Slowest relaxation of a stirred mixture of 4 species

N particles react by
2A ⇌ B + D, k = 9 forward, 1 back
A + B ⇌ A + D, k = 1 forward, 1 back
A + D ⇌ 2C, k = 1 forward, 3 back
A + D ⇌ C + D, k = 1 forward, 1 back
2B ⇌ 2C, k = 1 forward, 9 back
B + C ⇌ 2C, k = 1 forward, 3 back
at rates k·nn′/N, or k·n(n − 1)/N for like reactants. Bound the master equation's least nonzero decay rate Δ, over all compositions, as N → ∞.

All bounds are rounded outwards (lower ones down, upper ones up). The percentage width comes from the printed bounds.

Write dp/dt = −Hp/N. Detailed balance holds at A:B:C:D = 1:3:1:3, so H is similar to a sum of positive terms hᵢⱼ, one for each pair of particles. Two particles: H = [[18,−1], [−18,1]] on AA,BD; H = [[1,−1,0,0,0,0], [−1,3,0,0,−6,−1], [0,0,2,0,−18,0], [0,0,0,1,−6,0], [0,−1,−2,−1,30,0], [0,−1,0,0,0,1]] on AB,AD,BB,BC,CC,CD; and H = 0 on any other pair. So a pair term has norm at most 31.622.

Upper bounds. The fractions obey a′ = −18a² − 2ad + 2bd + 3c² + cd, b′ = 9a² − ab + ad − 2b² − bc − bd + 21c², c′ = 3ad + 2b² + bc − 27c² − cd, d′ = 9a² + ab − 2ad − bd + 3c². Near an equilibrium, linear observables are eigenfunctions up to an error of order 1/√N, so each nonzero eigenvalue x of the linearized dynamics is at least Δ. Among the species present, its matrix is minus the Jacobian. For absent species it is instead minus the rate matrix of one such particle in that background, which counts as lost when a reaction leaves two of them. For example, by composition A:B:C:D,
0:0:0:1 has [[3,0,−1,0], [0,1,0,0], [−1,0,1,0], [0,0,0,0]], x(x − 1)(x² − 4x + 2) = 0, so Δ ≤ 2 − √2 ≤ 0.5858.
1:3:1:3 has [[42,−6,−9,−5], [−18,17,−39,2], [−9,−13,54,−2], [−15,2,−6,5]]/8, x(64x³ − 944x² + 3678x − 1947) = 0, so Δ ≤ 0.6256.

Lower bounds. H² sums products of pair terms that coincide (≥ 0), share one particle (T) or are disjoint (R ≥ 0). If T + tR ≥ κH for n particles and some fixed t, averaging over the n-subsets of N particles gives T + tR(n − 3)/(N − 3) ≥ κH(N − 2)/(n − 2). For large N the left side is at most H², so Δ ≥ κ/(n − 2).

Lower bounds on Δ as n grows. Knabe's version uses only the n-particle gap ε and the pair term's norm, and the other columns are κ/(n − 2):
n | largest matrix | gap ε of H ≥ | Knabe (ε − 31.622)/(n − 2) | t = 0 | t = 1 | t = 100 | seconds
3 | 19 | 0.43 | none | fails (≈ −8.8) | fails (≈ −8.8) | fails (≈ −8.8) | 0.01
4 | 34 | 1.025 | none | fails (≈ −5.5) | fails (≈ −4.9) | fails (≈ −2.0) | 0.02
5 | 55 | 1.664 | none | fails (≈ −4.1) | fails (≈ −3.4) | fails (≈ −0.48) | 0.02
7 | 119 | 2.753 | none | fails (≈ −2.7) | fails (≈ −2.0) | 0.289 | 0.07
10 | 285 | 4.46 | none | fails (≈ −1.7) | fails (≈ −1.1) | 0.565 | 0.3

So 0.565 ≤ Δ ≤ 0.5858, a width of 3.6% of the upper bound. A worst state (uncertified) at n = 10, t = 100 has mean composition 6:18:10:66%, against 0:0:0:100% for the best equilibrium above.